How low can the lattice energy of rigid-ion BeO be, over all crystal structures?

Ions are modelled as classical hard spheres with central point charges: Be²⁺ of radius 0.35 Å and O²⁻ of radius 1.4 Å. Two ions that don't overlap have the energy Z_i Z_j/r, with r in Å, so the unit is e²/(4πε₀ Å), about 14.4 eV. The radii only define a model, which needn't reproduce a real compound. Bound E₀, the infimum of the Ewald energy per formula unit over all periodic arrangements with the composition BeO, at any density and with any cell.

Bounds are rounded outwards (lower ones down, upper ones up). Gaps and the bounds on M come from the printed energy bounds.

Onsager spreads each charge over its ion's surface. By Newton's theorem no pair energy changes, and the total with the self-energies Z²/(2R) is a nonnegative field energy. So E₀ ≥ −(4/0.35 + 4/1.4)/2 ≈ −(11.4286 + 2.8571)/2 ≥ −7.15. Shells of like sign may overlap, since that only lowers their repulsion. So the cations' shells can grow by δ if the anions' shrink by δ. The best δ solves 4/(0.35 + δ)² = 4/(1.4 − δ)², and δ = 0.52 gives E₀ ≥ −(4/0.87 + 4/0.88)/2 ≈ −(4.5977 + 4.5455)/2 ≥ −4.572.

The contact distances are Be–Be 0.7, Be–O 1.75, O–O 2.8, and the radius ratio is 0.25. Each structure type (or its antitype) below has its free parameters tuned within a range and is shrunk until ions touch. Only the nearest shells are listed.
type | O around Be | touching, to 0.5% | volume (Å³) | E, at most
wurtzite (c/a = 1.54) | 4 at 1.75, 1 at 2.73 | Be–O, O–O | 16.4 | −3.7539
zinc blende | 4 at 1.75, 12 at 3.35 | Be–O | 16.5 | −3.7441
hexagonal BN (c/a = 1.44) | 3 at 1.75, 2 at 2.19 | Be–O, O–O | 17.4 | −3.6514
rock salt | 6 at 1.98, 8 at 3.43 | O–O | 15.5 | −3.5306
NiAs (c/a = 1.63) | 6 at 1.98, 6 at 3.43 | O–O | 15.5 | −3.4924
CsCl | 8 at 2.42, 24 at 4.64 | O–O | 22.0 | −2.9076
The first is P6₃mc with a = 2.911 and c/a = 1.539, Be at (1/3, 2/3, 0), O at (1/3, 2/3, 0.391).
The wurtzite type lies 0.8181 above the better smearing bound. No shells overlap in it, so all of that is field energy.

More generally, replace each pair energy by a smooth h_ij(r) that is no larger beyond contact. If the matrix of Fourier transforms ĥ_ij(k) is positive semidefinite, the sum of h over all pairs and self-pairs is a sum of squares over k, so E₀ ≥ −[h_BeBe(0) + h_OO(0)]/2. A semidefinite program takes h_ij as a Gaussian-smoothed pair energy plus a polynomial in r² times a Gaussian, and interval arithmetic verifies it. Its dual is the relaxed optimum, a set of neighbour shells (uncertified, and counted only above 0.02 neighbours) that no crystal need have. Gaps are relative to the best lattice energy found.
method | O touching Be | h_BeBe(0), h_OO(0) | lower bound | gap | seconds (per Gaussian width)
ionic radii | – | 11.429, 2.857 | −7.15 | 90% | –
shifted radii | – | 4.598, 4.545 | −4.572 | 22% | –
degree 3 | 5.01 | 3.426, 4.486 | −3.956 | 5.4% | 0.1
degree 7 | 4.48 | 3.3154, 4.3598 | −3.8376 | 2.2% | 0.3
degree 15 | 4.44 | 3.3045, 4.3494 | −3.8270 | 1.9% | 0.6
degree 23 | 4.44 | 3.3042, 4.3493 | −3.8268 | 1.9% | 0.8
So −3.8268 ≤ E₀ ≤ −3.7539.

nearest shells | relaxed optimum | wurtzite type
Be around Be | 10.7 at 2.74, 4.25 at 3.35 | 6 at 2.80, 6 at 2.91
O around Be | 4.44 at 1.75, 12.7 at 3.34 | 4 at 1.75, 1 at 2.73
O around O | 13.1 at 2.80, 10.7 at 4.32 | 6 at 2.80, 6 at 2.91
Without the hard cores between like charges, the bound falls to −4.078, and the optimum has O–O pairs at 2.27.

Write E = −4M/1.75, so that M is the Madelung constant at the contact distance. The wurtzite type has M ≥ 1.6423, and no arrangement of these ions has M > 1.6743.